Counting the levels of a Gaussian shell

In the continuum in three dimensions, H = −∇² + V(r) (ħ = 1, mass ½), with V(r) = −40e^(−(r − 2)²). For E = −25 and −30, limit the number N(ℓ) of levels below E with angular momentum ℓ, and the total Σ(2ℓ + 1)N(ℓ).

Limits and their constants are rounded outwards to the digits shown (lower ones down, upper ones up), before being turned into whole counts. The tables' limits come from the printed numbers.

In t = ln r, N(ℓ) counts the levels of −d²/dt² − q below −λ², where λ = ℓ + ½ and q = r²(E − V). At E = −25, q = 5r²(8e^(−(r − 2)²) − 5), which peaks at r ≈ 2.2 and vanishes at 1.31 and 2.69. As q ≤ 65.28 ≤ 8.5², only ℓ ≤ 7 can count (Hardy). Each nodal interval needs its own share of ∫q₊^p dt, where q₊ = max(q, 0) (Bargmann for p = 1, otherwise Glaser–Martin–Grosse–Thirring):
∫q₊ dt ≈ 26.124, times 1/2, gives N ≤ 13.07/λ
∫q₊² dt ≈ 1285.8, times 3/16, gives N ≤ 241.1/λ³
∫q₊⁴ dt ≈ 3991500, times 945/8192, gives N ≤ 460500/λ⁷
Solvable wells in t, with y ∝ r^b, give both limits. Morse's c + A(2y − y²) has ⌈(√A − √(λ² − c))/|b| − ½⌉ levels. Pöschl and Teller's c + Ay/(1 + y)² has ⌈(√(A + b²/4) − 2√(λ² − c))/b − ½⌉ levels. A negative count means none. Interval arithmetic proves:
(a) Aimed at ℓ = 0, y = (r/2.2)³ allows q ≥ −39.02 + 99(2y − y²), so N ≥ ⌈2.816 − √(λ² + 39.02)/3⌉.
(b) Aimed at ℓ = 0, y = (r/2.1)⁸ allows q ≤ 280y/(1 + y)², so N ≤ ⌈1.651 − λ/4⌉.
The table has the three integral limits that depend on λ, which are to be rounded down, and the lettered ones, which are to be rounded up. Then come the range that all the limits prove, and the true N from a validated node count.
ℓ | p=1 | p=2 | p=4 | (a) | (b) | proved | N
0 | 26.2 | 1930 | 59000000 | 0.72 | 1.53 | 1–2 | 1
1 | 8.72 | 71.5 | 27000 | 0.67 | 1.28 | 1–2 | 1
2 | 5.23 | 15.5 | 755 | 0.57 | 1.03 | 1–2 | 1
3 | 3.74 | 5.63 | 71.6 | 0.42 | 0.78 | 1 | 1
4 | 2.91 | 2.65 | 12.4 | 0.24 | 0.53 | 1 | 1
5 | 2.38 | 1.45 | 3.03 | 0.04 | 0.28 | 1 | 1
6 | 2.02 | 0.88 | 0.94 | −0.19 | 0.03 | 0 | 0
7 | 1.75 | 0.58 | 0.35 | −0.44 | −0.22 | 0 | 0
The total, 36, is bracketed by 1 + 3 + 5 + 7 + 9 + 11 = 36 and 2 + 6 + 10 + 7 + 9 + 11 = 45. For ℓ ≤ 7, Bargmann alone allows 177, and all the integrals 125.

At E = −30, q = 40r²e^(−(r − 2)²) − 30r², which peaks at r ≈ 2.1 and vanishes at 1.46 and 2.54. As q ≤ 42.39 ≤ 7.5², only ℓ ≤ 6 can count. The integrals are about 13.889, 451.86 and 598250, so N ≤ 6.945/λ, 84.73/λ³ and 69020/λ⁷.
(a) Aimed at ℓ = 0, y = (r/2.1)^(5/2) allows q ≥ −80.85 + 120(2y − y²), so N ≥ ⌈3.881 − 2√(λ² + 80.85)/5⌉.
(b) Aimed at ℓ = 4, y = (r/2.1)⁸ allows q ≤ 0.49 + 168y/(1 + y)², so N ≤ ⌈1.196 − √(λ² − 0.49)/4⌉ for λ² > 0.49.
(c) Aimed at ℓ = 0, y = (r/2)¹² allows q ≤ 0.21 + 268y/(1 + y)², so N ≤ ⌈0.953 − √(λ² − 0.21)/6⌉.
ℓ | p=1 | p=2 | p=4 | (a) | (b) | (c) | proved | N
0 | 13.9 | 678 | 8840000 | 0.27 | none | 0.92 | 1 | 1
1 | 4.63 | 25.2 | 4040 | 0.23 | 0.87 | 0.72 | 1 | 1
2 | 2.78 | 5.43 | 114 | 0.14 | 0.60 | 0.55 | 1 | 1
3 | 1.99 | 1.98 | 10.8 | 0.02 | 0.34 | 0.38 | 1 | 1
4 | 1.55 | 0.93 | 1.85 | −0.15 | 0.09 | 0.21 | 0 | 0
5 | 1.27 | 0.51 | 0.46 | −0.34 | −0.16 | 0.04 | 0 | 0
6 | 1.07 | 0.31 | 0.15 | −0.56 | −0.41 | −0.12 | 0 | 0
The total is exactly 1 + 3 + 5 + 7 = 16.